The scattering parameter of the tail 1/r⁵ outside a hard core in four dimensions, ℓ = 0, bounded by its Born series

In the continuum in four dimensions, H = −∇² + g v(r) (ħ = 1, mass ½), with v(r) = 1/r⁵ outside a hard core at r = 1, where the wavefunction vanishes. At zero energy and ℓ = 0 the radial function R approaches 1 − a/r². How tightly do N Born terms confine a at g = −20 and g = 300, and what changes with v divided by r²?

Bounds are rounded outwards (lower ones down, upper ones up), as is the limit on the eigenvalues x, but coefficients in formulas go to the nearest. Percentages, except shares of μ, come from the printed numbers.

Expand r²R = Σ(−g)ⁿfₙ from the free solution f₀ = r² − 1. Later orders are bounded and solve −fₙ₊₁″ + fₙ₊₁′/r = v fₙ with fₙ₊₁(1) = 0. Then a = 1 + m₀g − m₁g² + m₂g³ − …, with mₙ = fₙ₊₁(∞).

v f₀ = 1/r³ − 1/r⁵
f₁ = 4/15 − 1/(3r) + 1/(15r³)
m₀ = 4/15 ≈ 0.2666667
v f₁ = 4/(15r⁵) − 1/(3r⁶) + 1/(15r⁸)
f₂ = 19/3600 − 4/(225r³) + 1/(72r⁴) − 1/(720r⁶)
m₁ = 19/3600 ≈ 0.005277778
v f₂ = 19/(3600r⁵) − 4/(225r⁸) + 1/(72r⁹) − 1/(720r¹¹)
f₃ = 293/1559250 − 19/(54000r³) + 1/(2700r⁶) − 1/(4536r⁷) + 1/(71280r⁹)
m₂ = 293/1559250 ≈ 0.0001879109
m₃ = 21509/2993760000, m₄ ≈ 2.788549×10⁻⁷, m₅ ≈ 1.086273×10⁻⁸, m₆ ≈ 4.235518×10⁻¹⁰

These are moments of a positive measure μ on the eigenvalues x of the Birman–Schwinger kernel K = √v (−∇²)⁻¹ √v, and a − 1 = ∫ g dμ/(1 + gx). Here Tr K = 1/15 ≈ 0.066667 and Tr K² = 1/600 ≈ 0.0016667, which exceeds each x², so 0 < x < 1/24. For g > −24, Jensen's inequality for dμ shows that 1 + (4g/15)/(1 + 19g/960) is below a for repulsion and above it for attraction. For x dμ it gives a ≤ 1 + 4g/15 − (19g²/3600)/(1 + 2344g/65835). For (1 − 24x)dμ, whose mean is (m₁ − 24m₂)/(m₀ − 24m₁) = 3193/582120, it gives a ≥ 1 + (33957g/210620)/(1 + 3193g/582120) + (13325g/126372)/(1 + g/24). With m₀m₂ − m₁² = 533/23950080, m₀m₃ − m₁m₂ = 83/89812800 and m₁m₃ − m₂² ≈ 2.6083×10⁻⁹, the two-point Gauss rule sharpens the first formula to 1 + (4g/15 + 3707g²/639600)/(1 + 332g/7995 + 0.000117202g²). Decimals are shown rounded, while these formulas, the Born sums and the bounds use unrounded ones. The tables use such rules for N moments, fixing nodes at the ends of the range as needed (Radau, Lobatto), and gaps are relative to a − 1 as found by direct integration.

At g = −20 the sector has no bound state, since 20 < 24:
N | Born sum | lower | upper | gap
1 | −4.333 | −31.0 | −4.3 | 189%
2 | −6.444 | −17.0 | −7.8 | 65%
3 | −7.948 | −15.3 | −11.6 | 26%
4 | −9.097 | −14.5 | −12.93 | 11%
5 | −9.990 | −13.66 | −13.135 | 3.7%
6 | −10.68 | −13.209 | −13.14906 | 0.42%
7 | −11.23 | −13.1535 | −13.149846 | 0.026%
Direct integration (uncertified) gives −13.149875, so the four-term sum misses by 29% and the Gauss rule by 1.6%.

At g = 300 the series diverges, its radius being below m₀/m₁ ≈ 50.53:
N | Born sum | lower | upper | gap
1 | 81.00 | 6.9 | 81.0 | 249%
2 | −394.0 | 12.5 | 45.9 | 112%
3 | 4680 | 21.6 | 40.4 | 63%
4 | −53520 | 26.0 | 36.8 | 36%
5 | 624100 | 27.0 | 32.2 | 17%
6 | −7295000 | 30.19 | 32.0 | 6.1%
7 | 8.534×10⁷ | 30.27 | 30.87 | 2.0%
Direct integration (uncertified) gives 30.74, so the upper bound has 56% of the slack at N = 4.

With v divided by r²:
v f₀ = 1/r⁵ − 1/r⁷
f₁ = 4/105 − 1/(15r³) + 1/(35r⁵)
m₀ = 4/105 ≈ 0.03809524
v f₁ = 4/(105r⁷) − 1/(15r¹⁰) + 1/(35r¹²)
f₂ = 29/58800 − 4/(3675r⁵) + 1/(1200r⁸) − 1/(4200r¹⁰)
m₁ = 29/58800 ≈ 0.0004931973
v f₂ = 29/(58800r⁷) − 4/(3675r¹²) + 1/(1200r¹⁵) − 1/(4200r¹⁷)
f₃ = 713/85278375 − 29/(2058000r⁵) + 1/(110250r¹⁰) − 1/(234000r¹³) + 1/(1071000r¹⁵)
m₂ = 713/85278375 ≈ 8.360853×10⁻⁶
m₃ ≈ 1.472746×10⁻⁷
Now Tr K = 1/35 ≈ 0.028571 and Tr K² = 1/2940 ≈ 0.00034014, so 0 < x < 1/54. For g > −54, 1 + 0.0142658g/(1 + 18971g/5213390) + 0.0238294g/(1 + g/54) ≤ a ≤ 1 + 4g/105 − (29g²/58800)/(1 + 11408g/672945). At g = −20 that is −0.0647 ≤ a ≤ −0.0603, around the integrated −0.062619, a gap of 0.41% instead of 26%. The Gauss rule 1 + (4g/105 + 0.000259398g²)/(1 + 34432g/1742895 + 0.0000362925g²) gives a ≤ −0.062545. Numerically, the largest x is 1/56.21 instead of 1/25.64, and its share of μ 68% instead of 45%.